Ground-state positivity for three Pauli strings on three qubits

Each site has a spin ½ with Pauli matrices X, Y, Z, and a string is a product of these. Without a trial state, bound ⟨O⟩ from below in every ground state, for
  (a) H = Z₁Z₃ − X₁Z₂Z₃ + X₁Z₂Y₃
    O = X₁Z₂Z₃
  (b) H = −Z₁Z₃ + X₁Z₂Z₃ + 2X₁Z₂Y₃
    O = −X₁Z₂Y₃
  (c) H = −2Z₁Z₃ + X₁Z₂Z₃ − 3X₁Z₂Y₃
    O = X₁Z₂Y₃

Lower bounds are rounded down. Percentages come from the rounded numbers as printed.

(a) No operator A can lower a ground state's energy E₀, so ⟨A†[H, A]⟩ = ⟨A†(H − E₀)A⟩ ≥ 0. Write Re for the Hermitian part. A commutator with H has mean 0 in any eigenstate. Take
  A₁ = 3X₃ + 9iX₁Z₂Y₃ − iX₁Z₂Z₃
    [H, A₁] = 6iZ₁Y₃ + 2Y₁Z₂ − 6iX₁Z₂Y₃ − 16X₃ − 6iX₁Z₂Z₃
    Re(A₁†[H, A₁]) = −96 − 20Z₁Z₃ + 12Y₁Z₂X₃ + 162X₁Z₂Z₃ − 2X₁Z₂Y₃ + 18Z₁Y₃
  i[H, Y₁Z₂]/2 = X₁Z₂Z₃ + Z₁Z₃ − Z₁Y₃, whose mean is 0
  i[H, X₃]/2 = −Z₁Y₃ + X₁Z₂Y₃ + X₁Z₂Z₃, whose mean is 0
Let W = Re(A₁†[H, A₁]) + 16(i[H, Y₁Z₂]/2) + 2(i[H, X₃]/2), and compare it with O term by term:
operator | coefficient in W | in 180·O
X₁Z₂Z₃ | 162 + 16 + 2 = 180 | 180
Z₁Z₃ | −20 + 16 = −4 | 0
Y₁Z₂X₃ | 12 | 0
X₁Z₂Y₃ | −2 + 2 = 0 | 0
Z₁Y₃ | 18 + 16·(−1) + 2·(−1) = 0 | 0
1 | −96 | 0
So 180·O = W + 96 + 4Z₁Z₃ − 12Y₁Z₂X₃. As ⟨W⟩ ≥ 0 and no string's mean exceeds 1 in size, ⟨O⟩ ≥ (96 − 4 − 12)/180 = 4/9 ≥ 0.4444.

Numerically (uncertified) the least mean is 0.447, of which the bound proves over 99%.

(b) Take
  A₁ = 2Y₁ − 3iZ₁Z₂Y₃
    [H, A₁] = 4iX₁Z₃ + 6Z₂X₃ + 4iZ₁Z₂Z₃ + 8iZ₁Z₂Y₃ − 12Y₁
    Re(A₁†[H, A₁]) = −48 + 26Z₁Z₃ + 24Y₁Z₂X₃ − 8X₁Z₂Z₃ − 52X₁Z₂Y₃
  A₂ = 9Z₁ + 11iY₁Z₂Y₃ + Z₃ − 2iY₁Z₂Z₃
    [H, A₂] = 4iX₁Z₂X₃ − 40Z₁ + 4X₁Z₂ − 18iY₁Z₂Z₃ − 36iY₁Z₂Y₃
    Re(A₂†[H, A₂]) = −720 − 76Z₁Z₃ − 72Y₁Z₂X₃ − 78X₁Z₂Z₃ − 768X₁Z₂Y₃ − 52Z₁Y₃
  i[H, X₃]/2 = Z₁Y₃ − X₁Z₂Y₃ + 2X₁Z₂Z₃, whose mean is 0
Let W = 3Re(A₁†[H, A₁]) + Re(A₂†[H, A₂]) + 51(i[H, X₃]/2):
operator | in W | in 975·O
X₁Z₂Y₃ | 3·(−52) − 768 + 51·(−1) = −975 | −975
Z₁Z₃ | 3·26 − 76 = 2 | 0
Y₁Z₂X₃ | 3·24 − 72 = 0 | 0
X₁Z₂Z₃ | 3·(−8) − 78 + 51·2 = 0 | 0
Z₁Y₃ | −52 + 51 = −1 | 0
1 | 3·(−48) − 720 = −864 | 0
So 975·O = W + 864 − 2Z₁Z₃ + Z₁Y₃. Thus ⟨O⟩ ≥ (864 − 2 − 1)/975 = 287/325 ≥ 0.8830.

Numerically the least mean is 0.949, of which the bound proves 93%.

(c) Take
  A₁ = 6X₂ + 7iX₁Y₂Y₃ + iX₁Y₂Z₃
    [H, A₁] = 4Y₁Y₂ + 12iX₁Y₂Z₃ − 40X₂ − 36iX₁Y₂Y₃
    Re(A₁†[H, A₁]) = −480 + 4Z₁Z₃ − 32X₁Z₂Z₃ + 496X₁Z₂Y₃ + 28Z₁Y₃
  A₂ = X₃ − 3iX₁Z₂Y₃
    [H, A₂] = −4iZ₁Y₃ + 2iX₁Z₂Y₃ − 6X₃ + 6iX₁Z₂Z₃
    Re(A₂†[H, A₂]) = −12 + 4Z₁Z₃ − 20X₁Z₂Z₃ + 6X₁Z₂Y₃
  i[H, X₃]/2 = 2Z₁Y₃ − X₁Z₂Y₃ − 3X₁Z₂Z₃, whose mean is 0
Let W = 2Re(A₁†[H, A₁]) + Re(A₂†[H, A₂]) − 28(i[H, X₃]/2):
operator | in W | in 1026·O
X₁Z₂Y₃ | 2·496 + 6 − 28·(−1) = 1026 | 1026
Z₁Z₃ | 2·4 + 4 = 12 | 0
X₁Z₂Z₃ | 2·(−32) − 20 − 28·(−3) = 0 | 0
Z₁Y₃ | 2·28 − 28·2 = 0 | 0
1 | 2·(−480) − 12 = −972 | 0
So 1026·O = W + 972 − 12Z₁Z₃. Thus ⟨O⟩ ≥ (972 − 12)/1026 = 160/171 ≥ 0.9356.

Numerically the least mean is 0.981, of which the bound proves 95%.